Raising a lower bound with T1 and T2 operators, a few at a time: two C–N σ bonds of diazirine with its C–N3 bond stretched to 1.60 Å

Diazirine (CH₂N₂, SMILES C1N=N1, with its heavy atoms numbered from the left), with its C–N3 bond stretched from 1.44 to 1.60 Å. Bond lengths in Å: C–N2 1.45. We keep 4 electrons in 4 localized RHF/6-31G* orbitals, and freeze the other 18. Filled in the mean field: 1 = σ(C–N3), 2 = σ(C–N2). Empty: 3 = σ*(C–N3), 4 = σ*(C–N2).

Let a_p and b_p remove an up and a down electron from orbital p, and E_pq = a_p†a_q + b_p†b_q. Then H = Σ h_pq E_pq + ½ Σ (pq|rs) (E_pq E_rs − δ_qr E_ps) is defined by these rounded integrals, with h_pq = h_qp and (pq|rs) = (qp|rs) = (rs|pq). Any others are set to zero. That can drop small repulsion integrals, apart from their mean field, which we add to h. With that and the rounding, this H is only a model of the active space. Energies are in millihartree.
h11 = −2058, h22 = −2332, h33 = −1518, h44 = −1449, h12 = −251, h13 = −58, h14 = −49, h23 = −87, h24 = −15, h34 = −32
(11|11) = 604, (11|22) = 422, (11|33) = 574, (11|44) = 424, (22|22) = 708, (22|33) = 445, (22|44) = 639, (33|33) = 591, (33|44) = 453, (44|44) = 628
(12|12) = 21, (13|13) = 164, (14|14) = 20, (23|23) = 18, (24|24) = 166, (34|34) = 23
(11|12) = 30, (11|13) = −43, (11|14) = 44, (11|23) = 11, (11|24) = 35, (11|34) = 11, (22|12) = 24, (22|13) = 57, (22|14) = −10, (22|23) = 45, (22|24) = −41, (22|34) = 32, (33|12) = 22, (33|13) = −12, (33|14) = 36, (33|23) = 14, (33|24) = 59, (33|34) = 19, (44|12) = 19, (44|13) = 62, (44|14) = −10, (44|23) = 34, (44|24) = −35, (44|34) = 30
(12|13) = −21, (12|14) = 13, (12|23) = 12, (12|24) = −25, (12|34) = 9, (13|14) = −19, (13|23) = 8, (13|24) = 57, (13|34) = 30, (14|23) = 8, (14|34) = 9, (23|34) = 16, (24|34) = 16

E₀ is the lowest energy of this finite-basis H for 4 electrons with total spin 0. ⟨H⟩ is linear in the moments γ_pq = ⟨E_pq⟩ and Γ(pq|rs) = ⟨E_pq E_rs⟩ − δ_qr γ_ps, the spin-free one- and two-electron reduced density matrices (RDMs). As H is real, we can take the state to be real, with γ_pq = γ_qp and Γ(pq|rs) = Γ(rs|pq) = Γ(qp|sr). Minimizing ⟨H⟩ over all values of the moments that meet a chosen set of necessary conditions is a semidefinite program, and gives a lower bound (the variational 2-RDM method, or bootstrap).

Our operators are the excitations E_pq, the triplet excitations M_pq = √6 b_p†a_q, the singlet pairs S_pq = b_q a_p + b_p a_q, the triplet pairs T_pq = √6 a_q a_p, the hole pairs S† and T†, and c_p = √2 a_p and c†. The square roots only clear fractions. Averaging a state over all directions of its spin leaves γ and Γ unchanged, so we always do so, for trial states too. Then γ and Γ determine the averages of our operators' products, through ⟨a_p†a_q⟩ = γ_pq/2, ⟨a_p†b_r†b_s a_q⟩ = [2Γ(pq|rs) + Γ(ps|rq)]/6 and ⟨a_p†a_r†a_s a_q⟩ = [Γ(pq|rs) − Γ(ps|rq)]/6, and the same with a and b exchanged.

The N-representability conditions that we impose are:
- Sum rules, two for the number of electrons and one for the total spin: Σ γ_pp = 4, Σ_r Γ(pq|rr) = 3γ_pq and Σ_r Γ(pr|rq) = 0.
- The square O†O has ⟨O†O⟩ ≥ 0 for every real combination O of the operators in a chosen basis, so that their moment matrix ⟨A†B⟩ is positive semidefinite. It has a block for each type of operator, and the constant 1 counts as type E. Complete blocks give the P (S, T), Q (S†, T†) and G (E, M) conditions.

For a cubic operator O, the three-body terms cancel in the anticommutator {O†, O} = O†O + OO†, which we take as its square. So ⟨{O†, O}⟩ ≥ 0 is one more condition on the same moments (Erdahl). Cubic operators in the basis get blocks of their own, with entries ⟨{A†, B}⟩. The blocks Ec and Ma hold the products E_pq c_r (spin 1/2) and M_pq a_r (spin 3/2), and if complete they give the T2 condition. Sc and Ta hold S_pq c_r (spin 1/2) and T_pq a_r (spin 3/2), and give T1. Not all are independent, as S_pq c_r + S_qr c_p + S_rp c_q = 0. As in the T2′ condition, block Ec can also take linear operators L′ and L″, through ⟨(O + L′)†(O + L′) + (O + L″)(O + L″)†⟩ ≥ 0.

This H is small enough to diagonalize, so we do that first. To make a trial state, we take the main kets of the exact lowest state, and optimize and round their amplitudes. This trial state, which we don't normalize, gives an upper bound. In its kets, pq creates the singlet pair a_p†b_q† + a_q†b_p†, and pp creates a_p†b_p†.
ψ = 1000|11 22⟩ − 142|22 33⟩ − 97|11 44⟩ + 25|22 34⟩ − 18|12 33⟩ − 18|13 24⟩ + 16|12 34⟩ + 16|33 44⟩ − 13|12 44⟩ − 12|22 44⟩ − 11|11 33⟩ + 9|11 23⟩ + 8|14 22⟩ + 7|11 34⟩ − 4|11 24⟩ − 3|23 44⟩ + 3|24 33⟩
Its energy is U ≈ −5868.317, and its correlation energy, counted from its first ket, is 46. The orbitals hold 1.95, 1.98, 0.05 and 0.02 electrons. By the gap we mean U minus the lower bound, and by a gain or loss a rise or fall of the lower bound. We also use E₀ to judge our progress and decide when to stop.

We start with every linear and quadratic operator in the basis. The bound is then −5869.840.

At each step we look for single operators or small groups that would rule out the current minimizer, and shortlist them, mainly by cheap estimates that use ψ. We try each candidate by solving again, and keep the one that raises the bound most per operator. Those that we show or work through are picked afterwards: the winner, and a sample that favours large gains and violations. Choices are made before rounding, and ties or very near ties are broken arbitrarily. Gains, losses and computed bounds follow from the rounded gaps, so a very small gain or loss shows as zero. Moments, matrix entries, weights and other diagnostics are each rounded from unrounded values, so they can disagree in the last digits, or show as zero when small. Numbers are computed in floating point unless they are called proved. Proved bounds are rounded outwards, and the windows between them come from the printed numbers, as do percentages. By the minimizer we mean the optimal moments, taken near their analytic centre if they aren't unique.

The dual solution is a certificate: it writes ⟨H⟩ as the bound plus nonnegative terms, such as weighted squares. A term's slack is its value in ψ, so the slacks add up to the gap and show where the bound, or ψ, falls short. In a tight certificate, an operator's square can therefore have a large weight only if the operator nearly annihilates ψ. A certificate's split into squares isn't unique, so squares that we quote in different places can come from different splits.

Step 1. The gap is 1.523. We try 28 candidates, and show 5.
Slack in each block or other part of the certificate, leaving out any that rounds to zero: E 1.04, M 0.34, S 0.02, S† 0.11, T† 0.01.
Terms with most slack, taking at most one from each block: the square of E11 + 0.88 E21 + 0.81 E33 − 2 + … with weight 41 has 0.54; the square of M22 + 0.95 M44 + 0.17 M14 + 0.17 M43 + … with weight 72 has 0.24.
Gains from some candidates: M11a2, M11a3 and M43a4 → 0.071; S11c4 and S13c2 → 0.083; S13c4, S14c2 and S14c3 → 0.071; S14c2 → 0.045; S23c1 → 0.042.
A larger group can help where its members can't. So when progress is slow, we may also add many of a block's operators at once, and repeatedly drop those that the certificate needs least. Of the groups along the way that are small enough for one step (never over 14) and keep over 15% of the gain that the pruning starts with, we take the one that gains most per operator. Blocks that are hardly violated or lack fewer than four operators are left out. A dash means that the operators added gain too little to be worth pruning, or that pruning left no such group. In block Ec the pruning starts from only 64 of the missing operators.
block | lowest eigenvalue if complete | missing operators | gain from all | group left by pruning | its gain | per operator
Ec | −0.012 | 72 | 1.484 | E13c4, E21c2, E22c1, E31c3, E32c4, E33c1, E41c4, E42c3 | 0.370 | 0.046
Ma | −0.010 | 24 | 1.397 | M12a3, M12a4, M13a4, M21a4, M22a3, M22a4, M23a4, M31a2, M31a4, M32a4, M33a4, M41a2, M42a3, M42a4 | 1.284 | 0.092
Sc | −0.011 | 24 | 1.397 | S11c2, S12c4, S13c4, S22c1, S22c3, S23c1, S24c1, S33c2, S34c2, S44c1, S44c2 | 1.208 | 0.110
We keep S11c2, S12c4, S13c4, S22c1, S22c3, S23c1, S24c1, S33c2, S34c2, S44c1 and S44c2.

If a square averages to −v at the minimizer, forcing it up to zero should raise the bound by about kv²/2, where k is its stiffness. A new operator often gains more than that, since it allows other squares too. One extra solve gives the stiffness of every square: 1/k = gᵀ(∇²Φ)⁻¹g, where g is the gradient of that average with respect to the independent moments, and Φ = −μ Σ log det is the interior-point solver's barrier, summed over the blocks and scalar inequalities, at the central path's point with μ = gap/200.

Step 2. The gap is 0.315. We try 20 candidates, and show 9.
(a) The minimizer has Γ(22|33) = 0.0857 (0.0851 in ψ) and Γ(33|44) = 0.0063 (0.0057 in ψ). For A = M32a4, B = M31a3 and C = M41a4,
⟨{A†, A}⟩ = 3γ33 − 2Γ(22|33) + Γ(22|44) − Γ(23|32) − Γ(24|42) − 2Γ(33|44) − Γ(34|43) = 0.00368
⟨{A†, B}⟩ = Γ(12|34) − Γ(14|32) = −0.00524, ⟨{B†, B}⟩ = 3γ33 − Γ(11|33) − 2Γ(13|31) − 3Γ(33|33) = 0.0078
⟨{A†, C}⟩ = −2Γ(12|34) − Γ(14|32) = 0.00791, ⟨{B†, C}⟩ = −Γ(33|44) − 2Γ(34|43) = −0.0099, ⟨{C†, C}⟩ = 3γ44 − Γ(11|44) − 2Γ(14|41) − 3Γ(44|44) = 0.0180
So O = A + 0.4B − 0.2C has ⟨{O†, O}⟩ = −0.00012, against 0.00066 in ψ.
Adding M31a3, M32a4 and M41a4 would give the enlarged matrix the lowest eigenvalue −0.00011, whose eigenvector's square has stiffness 61000, which suggests a gain of less than 0.001. They gain 0.001.
(b) The minimizer has γ33 = 0.0463 (0.0458 in ψ). For A = S33c1, B = S33c2, C = S44c1 and D = S11c2,
⟨{A†, A}⟩ = 8 − 4γ11 − 8γ33 + 4Γ(11|33) + 4Γ(33|33) = 0.00491
⟨{A†, B}⟩ = −4γ12 + 4Γ(12|33) = 0.0079, ⟨{B†, B}⟩ = 8 − 4γ22 − 8γ33 + 4Γ(22|33) + 4Γ(33|33) = 0.233
⟨{A†, C}⟩ = 4Γ(34|34) = 0.0269, ⟨{B†, C}⟩ = 0, ⟨{C†, C}⟩ = 8 − 4γ11 − 8γ44 + 4Γ(11|44) + 4Γ(44|44) = 0.232
⟨{A†, D}⟩ = −4Γ(13|23) = −0.132, ⟨{B†, D}⟩ = 4Γ(13|13) = −1.11, ⟨{C†, D}⟩ = −4Γ(14|24) = −0.10, ⟨{D†, D}⟩ = 8 − 8γ11 − 4γ22 + 4Γ(11|11) + 4Γ(11|22) = 7.72
So O = A + 0.1B − 0.1C + 0.03D has ⟨{O†, O}⟩ = −0.0013, against 0.00066 in ψ.
Adding S33c1 would give eigenvalue −0.0023 and stiffness 11000, so we expect 0.029. It gains 0.041.
Gains from other candidates: S11c4 → 0.018; S12c3 → 0.011; S14c3 → 0.032; S23c4 → 0.010; S24c3 → 0.010; S33c4 → 0.032; S34c1 → 0.032.
We keep S33c1, which takes three electrons from σ(C–N3) and σ*(C–N3). To see why S33c1 and S11c2 go together, note that S33c1|12 33⟩ = S11c2|11 22⟩. These kets have amplitudes −18 and 1000 in ψ, so they cancel in S33c1 + 0.018 S11c2. Its square averages to 0.0039 in ψ, against 0.0063 for S33c1 alone. The new certificate has S33c1 in the square of S44c2 + 0.75 S33c1 + 0.29 S34c2 − 0.27 S13c4 + …, with weight 59, and its cross terms with S33c1 supply −49 of the coefficient −64 of γ34 in ⟨H⟩.

Step 3. The gap is 0.274. We try 19 candidates, and show 6.
The minimizer has Γ(12|23) = −0.009 (−0.001 in ψ; coefficient 24 in ⟨H⟩) and γ13 = 0.008 (0.001 in ψ; coefficient −116 in ⟨H⟩). For A = S23c4, B = S12c4, C = S22c3 and D = S11c2,
⟨{A†, A}⟩ = 4 − 2γ22 − 2γ33 − 2γ44 + 2Γ(22|33) + Γ(22|44) + 2Γ(23|32) + Γ(33|44) = 0.00196
⟨{A†, B}⟩ = −2γ13 + 2Γ(12|23) + 2Γ(13|22) + Γ(13|44) = −0.00206, ⟨{B†, B}⟩ = 4 − 2γ11 − 2γ22 − 2γ44 + 2Γ(11|22) + Γ(11|44) + 2Γ(12|21) + Γ(22|44) = 0.01361
⟨{A†, C}⟩ = 2γ24 − 2Γ(22|24) + 2Γ(23|34) = 0.0029, ⟨{B†, C}⟩ = 2Γ(12|43) = −0.0498, ⟨{C†, C}⟩ = 8 − 8γ22 − 4γ33 + 4Γ(22|22) + 4Γ(22|33) = 0.236
⟨{A†, D}⟩ = −2Γ(13|14) = −0.096, ⟨{B†, D}⟩ = 2γ14 − 2Γ(11|14) + 2Γ(12|24) = −0.033, ⟨{C†, D}⟩ = −4Γ(12|13) = −0.01, ⟨{D†, D}⟩ = 8 − 8γ11 − 4γ22 + 4Γ(11|11) + 4Γ(11|22) = 7.72
So O = A + 0.6B + 0.1C + 0.015D has ⟨{O†, O}⟩ = −0.00042, against 0.00081 in ψ.
Adding S23c4 would give eigenvalue −0.00091 and stiffness 46000, so we expect 0.019. It gains 0.041.
Other candidates:
add | lowest eigenvector of the enlarged matrix | eigenvalue −v | eigenvector's square in ψ | k | kv²/2 | gain
S11c3 | 0.5 S13c4 − 0.5 S11c3 − 0.4 S12c4 + 0.4 S34c2 + … | −0.00074 | 0.00013 | 40000 | 0.011 | 0.018
S11c4 | 0.7 S33c1 + 0.5 S44c2 + 0.4 S13c4 − 0.06 S11c4 + … | −0.00050 | 0.00018 | 210000 | 0.026 | 0.051
S12c3 | 0.7 S33c1 + 0.6 S44c2 + 0.3 S24c1 + 0.2 S12c3 + … | −0.00059 | 0.00020 | 180000 | 0.031 | 0.050
S24c3 | 0.7 S24c3 + 0.4 S44c2 + 0.3 S13c4 + 0.3 S24c1 + … | −0.00067 | 0.000093 | 100000 | 0.022 | 0.041
S33c4 | 0.6 S13c4 + 0.6 S33c1 − 0.3 S12c4 + 0.016 S33c4 + … | −0.00076 | 0.00017 | 70000 | 0.020 | 0.040
We keep S11c4, which takes three electrons from σ(C–N3) and σ*(C–N2).

Step 4. The gap is 0.223. We try 17 candidates, and show 6.
The minimizer has Γ(11|24) = −0.0158 (−0.0135 in ψ; coefficient 70 in ⟨H⟩) and γ44 = 0.0248 (0.0244 in ψ). For A = S34c1, B = S44c2, C = S23c1 and D = S13c4,
⟨{A†, A}⟩ = 4 − 2γ11 − 2γ33 − 2γ44 + Γ(11|33) + Γ(11|44) + 2Γ(33|44) + 2Γ(34|43) = 0.01524
⟨{A†, B}⟩ = 2Γ(12|34) = −0.00889, ⟨{B†, B}⟩ = 8 − 4γ22 − 8γ44 + 4Γ(22|44) + 4Γ(44|44) = 0.00635
⟨{A†, C}⟩ = −2γ24 + Γ(11|24) + 2Γ(23|34) + 2Γ(24|33) = −0.00103, ⟨{B†, C}⟩ = −2Γ(14|34) = −0.00019, ⟨{C†, C}⟩ = 4 − 2γ11 − 2γ22 − 2γ33 + Γ(11|22) + Γ(11|33) + 2Γ(22|33) + 2Γ(23|32) = 0.00141
⟨{A†, D}⟩ = −2 + γ11 + γ33 + γ44 − Γ(11|33) − Γ(13|31) + Γ(14|41) − Γ(33|44) − Γ(34|43) = −0.01277, ⟨{B†, D}⟩ = −2Γ(12|34) − 2Γ(14|32) = 0.00662, ⟨{C†, D}⟩ = γ24 + Γ(12|41) − Γ(23|34) − Γ(24|33) = 0.00018, ⟨{D†, D}⟩ = 4 − 2γ11 − 2γ33 − 2γ44 + 2Γ(11|33) + Γ(11|44) + 2Γ(13|31) + Γ(33|44) = 0.01225
So O = A + 0.8B + 0.7C + 0.6D has ⟨{O†, O}⟩ = −0.00029, against 0.00036 in ψ.
Adding S34c1 would give eigenvalue −0.00051 and stiffness 68000, so we expect 0.009. It gains 0.014.
Other candidates:
add | eigenvector | −v | in ψ | k | kv²/2 | gain
S11c3 | 0.5 S11c3 − 0.5 S13c4 + 0.4 S33c1 + 0.4 S12c4 + … | −0.00076 | 0.00013 | 42000 | 0.012 | 0.020
S12c3 | 0.5 S12c3 + 0.5 S23c1 − 0.5 S13c4 + 0.4 S44c2 + … | −0.00062 | 0.00010 | 110000 | 0.021 | 0.043
S13c2 | 0.7 S13c2 + 0.4 S13c4 − 0.3 S33c1 − 0.3 S23c1 + … | −0.0010 | 0.00026 | 47000 | 0.024 | 0.043
S23c4, S33c4 | 0.6 S23c4 + 0.5 S12c4 − 0.4 S13c4 + 0.2 S23c1 + … | −0.0011 | 0.00011 | 50000 | 0.030 | 0.046
S24c3 | 0.7 S24c3 + 0.3 S34c2 + 0.3 S24c1 − 0.3 S33c1 + … | −0.00047 | 0.000038 | 110000 | 0.012 | 0.022
We keep S12c3, which takes three electrons from σ(C–N3), σ(C–N2) and σ*(C–N3). Since S12c3 takes an electron from the nearly empty σ*(C–N3), and its adjoint puts an electron into the nearly full σ(C–N2), both nearly annihilate ψ, and its square averages to only 0.014 there. The new certificate has S12c3 in the square of S13c4 − 0.76 S23c1 − 0.61 S12c3 − 0.22 S33c1 + …, with weight 74, and its cross terms with S12c3 supply −39 of the coefficient −42 of Γ(12|31) in ⟨H⟩.

Step 5. The gap is 0.180. We try 14 candidates, and show 7.
Terms with most slack: the square of E24 + 0.62 E13 + 0.42 E23 + 0.31 E14 + … with weight 256 has 0.074; the square of M24 − 0.35 M13 − 0.25 M23 + 0.18 M14 + … with weight 106 has 0.048.
The minimizer has γ44 = 0.02468 (0.02444 in ψ) and Γ(14|41) = −0.0222 (−0.0218 in ψ; coefficient 20 in ⟨H⟩). For A = S14c3, B = S44c2, C = S23c1 and D = S33c2,
⟨{A†, A}⟩ = 4 − 2γ11 − 2γ33 − 2γ44 + Γ(11|33) + 2Γ(11|44) + 2Γ(14|41) + Γ(33|44) = 0.00160
⟨{A†, B}⟩ = 2Γ(14|32) = 0.00231, ⟨{B†, B}⟩ = 8 − 4γ22 − 8γ44 + 4Γ(22|44) + 4Γ(44|44) = 0.00644
⟨{A†, C}⟩ = γ24 − Γ(11|24) − Γ(12|41) − Γ(23|34) − Γ(24|33) = 0.00051, ⟨{B†, C}⟩ = −2Γ(14|34) = −0.00014, ⟨{C†, C}⟩ = 4 − 2γ11 − 2γ22 − 2γ33 + Γ(11|22) + Γ(11|33) + 2Γ(22|33) + 2Γ(23|32) = 0.00140
⟨{A†, D}⟩ = −2Γ(12|43) − 2Γ(13|42) = −0.00073, ⟨{B†, D}⟩ = 4Γ(34|34) = 0.0253, ⟨{C†, D}⟩ = 2γ13 + 2Γ(12|23) − 2Γ(13|33) = −0.0002, ⟨{D†, D}⟩ = 8 − 4γ22 − 8γ33 + 4Γ(22|33) + 4Γ(33|33) = 0.233
So O = A − 0.6B − 0.4C + 0.07D has ⟨{O†, O}⟩ = −0.00018, against 0.000072 in ψ.
Adding S14c3 would give eigenvalue −0.00052 and stiffness 110000, so we expect 0.015. It gains 0.024.
Other candidates:
add | eigenvector | −v | in ψ | k | kv²/2 | gain
S14c3, S23c4, S44c3 | 0.6 S23c4 + 0.5 S12c3 + 0.4 S14c3 − 0.3 S24c1 + … | −0.00090 | 0.000024 | 47000 | 0.019 | 0.048
S23c4 | 0.8 S23c4 − 0.3 S13c4 − 0.2 S34c2 + 0.2 S23c1 + … | −0.00048 | 0.000063 | 85000 | 0.010 | 0.018
S23c4, S44c3 | 0.7 S23c4 + 0.4 S12c3 − 0.3 S24c1 − 0.3 S23c1 + … | −0.00078 | 0.000040 | 61000 | 0.019 | 0.031
S24c3 | 0.7 S24c3 + 0.4 S34c2 + 0.3 S13c4 − 0.3 S23c1 + … | −0.00030 | 0.000027 | 290000 | 0.013 | 0.018
S34c1 | 0.8 S34c1 + 0.4 S24c1 − 0.3 S33c1 + 0.3 S13c4 + … | −0.00037 | 0.000009 | 170000 | 0.012 | 0.024
S44c3 | 0.7 S23c1 − 0.5 S12c3 + 0.4 S24c1 + 0.021 S44c3 + … | −0.00041 | 0.000029 | 150000 | 0.013 | 0.012
We keep S14c3, which takes three electrons from σ(C–N3), σ*(C–N3) and σ*(C–N2). Since S14c3 takes an electron from the nearly empty σ*(C–N2), and its adjoint puts an electron into the nearly full σ(C–N3), both nearly annihilate ψ, and its square averages to only 0.0018 there. The new certificate has S14c3 in the square of S14c3 + 0.89 S33c1 + 0.48 S44c2 + 0.37 S12c3 + 0.24 S23c1 + …, with weight 66, and its cross terms with S14c3 supply 66 of the coefficient 70 of Γ(11|24) in ⟨H⟩.

Step 6. The gap is 0.156. We try 9 candidates, and show 6.
Slack by part: E 0.069, M 0.033, S 0.008, S† 0.018, Sc 0.028.
add | eigenvector | −v | in ψ | k | kv²/2 | gain
S11c3 | 0.5 S12c4 + 0.5 S11c3 − 0.4 S34c2 + 0.4 S44c2 + … | −0.00040 | 0.000017 | 110000 | 0.009 | 0.011
S22c4 | 0.5 S22c4 − 0.5 S33c1 + 0.4 S12c3 + 0.4 S34c2 + … | −0.00018 | 0.000036 | 79000 | 0.001 | 0.005
S23c4 | 0.8 S23c4 + 0.4 S23c1 + 0.3 S12c3 − 0.3 S13c4 + … | −0.00018 | 0.000022 | 310000 | 0.005 | 0.014
S24c3 | 0.7 S24c3 − 0.4 S23c1 − 0.3 S12c3 + 0.3 S13c4 + … | −0.00017 | 0.000026 | 400000 | 0.006 | 0.014
S33c4 | 0.6 S12c4 + 0.6 S44c2 − 0.3 S12c3 − 0.021 S33c4 + … | −0.00028 | 0.000009 | 180000 | 0.007 | 0.011
S44c3 | 0.6 S12c3 − 0.4 S23c1 − 0.4 S33c1 − 0.022 S44c3 + … | −0.00031 | 0.000059 | 150000 | 0.007 | 0.011
We keep S23c4, which takes three electrons from σ(C–N2), σ*(C–N3) and σ*(C–N2). The new certificate has S23c4 in the square of S23c4 + 0.92 S34c2 − 0.86 S13c4 + 0.26 S12c3 + …, with weight 84, and its cross terms with S23c4 supply −43 of the coefficient −50 of Γ(12|24) in ⟨H⟩.

Step 7. The gap is 0.142. We try 5 candidates, and show 3.
The minimizer has γ34 = −0.01166 (−0.01193 in ψ; coefficient −64 in ⟨H⟩). For A = S12c3, B = S24c1, C = S11c4 and D = S44c3,
⟨{A†, A}⟩ = 4 − 2γ11 − 2γ22 − 2γ33 + 2Γ(11|22) + Γ(11|33) + 2Γ(12|21) + Γ(22|33) = 0.013432
⟨{A†, B}⟩ = γ34 + Γ(13|41) − Γ(22|34) − Γ(23|42) = 0.000649, ⟨{B†, B}⟩ = 4 − 2γ11 − 2γ22 − 2γ44 + Γ(11|22) + Γ(11|44) + 2Γ(22|44) + 2Γ(24|42) = 0.01205
⟨{A†, C}⟩ = 2Γ(12|43) = −0.04967, ⟨{B†, C}⟩ = 2γ12 − 2Γ(11|12) − 2Γ(12|44) − 2Γ(14|42) = 0.00845, ⟨{C†, C}⟩ = 8 − 8γ11 − 4γ44 + 4Γ(11|11) + 4Γ(11|44) = 0.2340
⟨{A†, D}⟩ = 4Γ(14|24) = 0.0999, ⟨{B†, D}⟩ = 2Γ(13|24) = −0.2082, ⟨{C†, D}⟩ = −4Γ(13|14) = −0.1908, ⟨{D†, D}⟩ = 8 − 4γ33 − 8γ44 + 4Γ(33|44) + 4Γ(44|44) = 7.72
So O = A − 0.6B + 0.21C − 0.024D has ⟨{O†, O}⟩ = −0.00010, against 0.000080 in ψ.
Adding S44c3 would give eigenvalue −0.00017 and stiffness 290000, so we expect 0.004. It gains 0.010.
Gains from other candidates: S11c3 → 0.003; S22c4 → 0.000.
We keep S44c3, which takes three electrons from σ*(C–N3) and σ*(C–N2). Note that (S24c1)†|13 24⟩ = (S44c3)†|11 22⟩ and (S24c1)†|12 34⟩ = −0.5 (S44c3)†|11 22⟩. In ψ, |13 24⟩, |12 34⟩ and |11 22⟩ have amplitudes −18, 16 and 1000, so they cancel in the adjoint of S24c1 + 0.026 S44c3. Its square averages to 0.0063 in ψ, against 0.012 for S24c1 alone.

Step 8. The gap is 0.132. We try 3 candidates.
Terms with most slack: the square of E24 + 0.69 E13 + 0.36 E23 + 0.32 E14 + … with weight 198 has 0.063; the square of S22† − 0.54 S11† + 0.18 S12† + 0.09 S44† + … with weight 145 has 0.025.
add | eigenvector | −v | in ψ | k | kv²/2 | gain
S11c3 | 0.6 S12c4 + 0.5 S11c3 + 0.4 S23c4 + 0.4 S12c3 + … | −0.000066 | 0.000016 | 400000 | 0.001 | 0.002
S22c4 | 0.5 S22c4 − 0.5 S23c1 + 0.4 S13c4 + 0.3 S24c1 + … | −0.000023 | 0.000051 | 77000 | <0.001 | 0.001
S33c4 | 0.6 S12c4 + 0.4 S12c3 + 0.4 S23c4 − 0.018 S33c4 + … | −0.000058 | 0.000013 | 640000 | 0.001 | 0.003
We keep S33c4, which takes three electrons from σ*(C–N3) and σ*(C–N2). Note that (S12c3)†|12 34⟩ = (S33c4)†|11 22⟩ and (S12c3)†|13 24⟩ = −0.5 (S33c4)†|11 22⟩. In ψ, |12 34⟩, |13 24⟩ and |11 22⟩ have amplitudes 16, −18 and 1000, so they cancel in the adjoint of S12c3 − 0.025 S33c4. Its square averages to 0.0086 in ψ, against 0.014 for S12c3 alone.

Step 9. The gap is 0.129. We try 2 candidates.
Gains from some candidates: S11c3 → 0.002; S22c4 → 0.002.
We keep S11c3, which takes three electrons from σ(C–N3) and σ*(C–N3).

At step 9 we also tried adding many operators at once and pruning them, but got no better small group. With 19 operators added, the bound is −5868.444 and the gap is 0.127. We stop here, after trying one more step and undoing it, because its best candidate, S22c4, would gain only 0.001. Adding many operators at once and pruning them gives no better small group.

To judge what completing one block would gain, we can add up kv²/2 over the negative eigenvectors that it would have at the last minimizer:
block | lowest eigenvalue | Σ kv²/2 | gain
Ec | −0.0017 | 0.040 | 0.089
Ma | −0.000032 | <0.001 | 0.001
Sc | −0.000036 | <0.001 | 0.001
Ta | 0 | 0 | 0.000
Completing every cubic block would leave a gap of 0.038.

A cheaper search takes the candidate with the highest score per operator at each step, without trying the others. Let −v be the lowest eigenvalue that the candidate's block would have at the minimizer, and s the average in ψ of that eigenvector's square. To offset the factors √6, we divide the violations in blocks Ma and Ta by 1.5 before comparing them. From the same start, each score picks up to 13 operators, and stops sooner if it finds no candidate that fits. These are its picks, and the gap after each:
By the violation v: S14c2 → 1.478; S13c4 and S44c2 → 1.433; S11c4 and S13c2 → 1.322; S33c4 → 1.147; S12c3 → 1.024; S11c3 and S22c3 → 0.717; S44c3 → 0.534; S24c3 → 0.430; S33c2 → 0.336; S22c4 → 0.303.
By the relative violation v/(v + s): S14c2 → 1.478; S33c2 → 1.453; S33c4 → 1.437; S11c3 → 1.378; S12c4 → 1.347; S22c3 → 0.920; S13c4 → 0.851; S23c4 → 0.781; S11c2 → 0.686; S13c2 → 0.636; S11c4 → 0.441; S12c3 → 0.354; S44c3 → 0.245.
By their product v²/(v + s): S14c2 → 1.478; S11c2 and S23c4 → 1.413; S34c2 and S44c1 → 1.031; S33c1 → 0.925; S13c2 → 0.834; S11c4 → 0.707; S33c4 → 0.582; S33c2 → 0.500; S44c2 → 0.397; S11c3 → 0.326; S22c1 → 0.278.
By the estimate kv²/2, capped at gap × v/(v + s): S14c2 → 1.478; S11c4 and S13c2 → 1.359; S33c4 → 1.206; S11c3, S12c4 and S22c3 → 0.853; S11c2 → 0.610; S44c3 → 0.469; S44c1 → 0.403; S23c4 → 0.304; S14c3 → 0.262; S33c1 → 0.213.
The search above, which also added many operators at once and pruned them, left 0.223 after 13 operators.

The sum-of-squares certificate for the conditions that we chose, rounded to rational numbers and verified in exact arithmetic, proves E₀ ≥ −5868.444. These are some of its main squares:
weight | operator | slack
226 | S11† + 0.16 S12† + 0.14 S33† − 0.08 S13† + … | 0.014
194 | E24 + 0.68 E13 + 0.36 E23 + 0.25 E14 + … | 0.061
136 | S23c1 − 0.89 S24c1 − 0.48 S12c4 + 0.38 S12c3 + … | 0.010
95 | S12c3 + 0.85 S12c4 − 0.45 S24c1 + 0.29 S44c2 + … | 0.002
83 | S14c3 − 0.47 S34c2 + 0.23 S13c4 + 0.23 S44c2 + … | 0.003
39 | S13c4 + 0.94 S33c1 − 0.51 S44c2 − 0.31 S23c4 + … | 0.003
Note that S11†|22 33⟩ = S33†|11 22⟩. These kets have amplitudes −142 and 1000 in ψ, so they cancel in S11† + 0.14 S33†. Its square averages to 0.0056 in ψ, against 0.084 for S11† alone.

With the trial state, we have proved −5868.444 ≤ E₀ ≤ −5868.316, a window of 0.128, or 0.28% of ψ's correlation energy. Our earlier diagonalization gave E₀ ≈ −5868.348, so the lower bound is off by 0.096 and the upper by 0.032.